Relaxation rate of a facilitated spin chain with a softened constraint

In equilibrium the sites of an infinite chain independently hold 0 or 1, with probabilities 4/5 and 1/5. Site i is redrawn at rate 1 if all of {i + 1, i + 2} are 1, and at rate 1/4 otherwise. Bound the generator's gap Δ.

All bounds are rounded outwards (lower ones down, upper ones up). The percentage width comes from the printed bounds, as does the percentage after “at least”, which is rounded down.

Minus the generator is H = Σhᵢ, where hᵢ = g(1 − average over site i), and the rate g depends on the context, which is written with a dot for that site. Comparison with independent sites gives Δ ≥ 1/4.

On 2 free sites (in parentheses) between fixed ones, the nonzero blocks of H are
(00,01,10,11)00 (and 1 more with this spectrum): [[2,−1,−1,0], [−4,5,0,−1], [−4,0,5,−1], [0,−4,−4,8]]/20, eigenvalues 0, 1/4 (×2), 1/2
(00,01,10,11)10: [[2,−1,−1,0], [−4,8,0,−4], [−4,0,5,−1], [0,−16,−4,20]]/20, characteristic polynomial x(4x − 1)(20x² − 30x + 7), eigenvalues 0, 1/4, (15 − √85)/20, (15 + √85)/20
(00,01,10,11)11: [[5,−4,−1,0], [−16,20,0,−4], [−4,0,8,−4], [0,−16,−16,32]]/20, characteristic polynomial x(x − 1)(20x² − 45x + 13), eigenvalues 0, (45 − √985)/40, 1, (45 + √985)/40

On 3 free sites, the slowest blocks of H are
(000,001,010,011,100,101,110,111)00 (and 1 more with this spectrum): [[3,−1,−1,0,−1,0,0,0], [−4,6,0,−1,0,−1,0,0], [−4,0,6,−1,0,0,−1,0], [0,−4,−4,12,0,0,0,−4], [−4,0,0,0,6,−1,−1,0], [0,−4,0,0,−4,9,0,−1], [0,0,−4,0,−4,0,9,−1], [0,0,0,−16,0,−4,−4,24]]/20, characteristic polynomial x(4x − 1)²(2x − 1)²(200x³ − 450x² + 265x − 42), eigenvalues 0, 1/4 (×2), 0.260, 1/2 (×2), 0.568, …
(000,001,010,011,100,101,110,111)10: [[3,−1,−1,0,−1,0,0,0], [−4,9,0,−4,0,−1,0,0], [−4,0,6,−1,0,0,−1,0], [0,−16,−4,24,0,0,0,−4], [−4,0,0,0,6,−1,−1,0], [0,−4,0,0,−4,12,0,−4], [0,0,−4,0,−4,0,9,−1], [0,0,0,−16,0,−16,−4,36]]/20, characteristic polynomial x(4x − 1)(20x² − 30x + 7)(8000x⁴ − 28000x³ + 28300x² − 10970x + 1401), eigenvalues 0, 1/4, 0.265, (15 − √85)/20, 0.535, …

A short certificate, checked exactly, is M = 0.4{h₁,h₂} + 0.6{h₂,h₃} + {h₁,h₃} + ΣᵢΣ_P aᵢ(P) g(P) Pᵢ ≥ 0, where h = Σg(P) P, with one projector P for each context:
context | g | a₁, a₂, a₃ | g − Σa
·00 | 1/4 | 0.02, 0, 0.02 | 0.21
·01 | 1/4 | −0.1, 0.1, 0.04 | 0.21
·10 | 1/4 | 0, 0.01, 0.03 | 0.21
·11 | 1 | 0.58, 0.2, 0.01 | 0.21
The anticommutators have total weight 1 at each distance up to 2, as in H², and farther terms commute and have products ≥ 0. So the translates of M add up to at most H² − 0.21H, and Δ ≥ 0.21.

Upper bounds. A test function Σₓe^(ikx)uₓ gives Δ ≤ f/S, its Dirichlet form over its variance, per site. Below, [w] is 1 where the string w occurs and 0 elsewhere. For u = [010] at k = π, f sums probability × rate × |change|² over one direction of each move that contributes: 0(1→0)0 16/125 × 1/5 × 1; 0(1→0)10 16/625 × 1/5 × 1; 01(1→0)0 16/625 × 1/5 × 1; 01(1→0)10 16/3125 × 1/5 × 4; 01(1→0)11 4/3125 × 4/5 × 1; 11(1→0)10 4/3125 × 1/5 × 1. S is the Fourier sum of the covariances at all distances, and both come from unrounded values. The best few distinct bounds from each length of string, with k the best multiple of π/2 or π/3 for each u:
u | mean | covariance at distance 0, 1, … | k | S | f | Δ ≤
[0] | 4/5 | 4/25 | 0 | 4/25 | 28/625 | 7/25
[00] | 16/25 | 144/625, 64/625 | 0 | 272/625 | 372/3125 | 93/340
[10] | 4/25 | 84/625, −16/625 | π | 116/625 | 168/3125 | 42/145
[000] | 64/125 | 0.250, 0.147, 0.0655 | 0 | 2112/3125 | 608/3125 | 19/66
[010] | 16/125 | 0.112, −256/15625, 64/15625 | π | 2384/15625 | 644/15625 | 161/596
[0000] | 256/625 | 0.242, 0.160, 0.0944, 0.0419 | 0 | 0.834 | 0.256 | 0.307
[00000] | 1024/3125 | 0.220, 0.155, 0.102, 0.0604, … | 0 | 0.909 | 0.299 | 0.329
[000000] | 0.262 | 0.193, 0.141, 0.0991, 0.0655, … | 0 | 0.916 | 0.323 | 0.353
Optimizing u on 2, 3, 7, 9 sites (2, 4, 64, 256 parameters, 0.4 s) gives Δ ≤ 0.2706, 0.26200, 0.261343, 0.261343.

Lower bounds. Let εₘ be the least nonzero level of m consecutive terms with the worst fixed boundary. Terms more than 2 apart commute, so their products are ≥ 0, and ‖h‖ ≤ 1. Squaring the block and adding its translates, as Knabe did, then gives Δ ≥ (mεₘ − 2²)/(m − 2), which no length below makes positive. More flexibly, a semidefinite program makes Σᵢⱼhᵢhⱼ/(m − |i − j|) − γΣhᵢ/m + Y⊗1 − 1⊗Y ≥ 0 on the block, where Y acts on the excited states of m − 1 terms, within each class of strings that they connect. Over all translates Y cancels and only distant products are missing, so H² ≥ γH and Δ ≥ γ.
m | largest matrix | εₘ ≥ | that boundary | unknowns in Y | γ | seconds
3 | 8 | 1/4 | …00 | 24 | 0.2562 | 0.02
4 | 16 | 1/4 | …00 | 112 | 0.26115 | 0.03
5 | 32 | 1/4 | …00 | 480 | 0.261335 | 0.1
6 | 64 | 1/4 | …00 | – | not run | <0.01
7 | 128 | 0.249999 | …00 | – | not run | 0.03
8 | 256 | 0.249999 | …00 | – | not run | 0.1

What mattered at m = 5. Each version of that inequality is limited by a worst block state (uncertified), whose products at distance 0, 1, … add up to about the best γ, in units of its energy. With Y = 0 it has ≈0, ≈0, 98, 1, 1% of its energy on successive terms, whereas Y forces equal shares.
version | % of its energy in the leading contexts | products by distance | γ
Y = 0 | ·00: 62, ·10: 15, ·01: 14, ·11: 9 | 0.319, −0.020, −0.054, ≈0, ≈0 | 0.246
no products beyond distance 2 | ·00: 69, ·10: 15, ·01: 14, ·11: 2 | 0.267, −0.002, −0.005 | 0.26035
full | ·00: 69, ·10: 15, ·01: 13, ·11: 3 | 0.270, −0.004, −0.005, 0.001, 0.0001 | 0.261335

So 0.261335 ≤ Δ ≤ 0.261343, a width of 0.0031% of the upper bound. The level ε₈ ≤ 0.250001, with ≈0, ≈0, ≈0, ≈0, ≈0, ≈0, 40, 60% of its energy on successive terms (averaged over its degenerate states), lies at least 4.3% below Δ: the ends put it inside the bulk gap.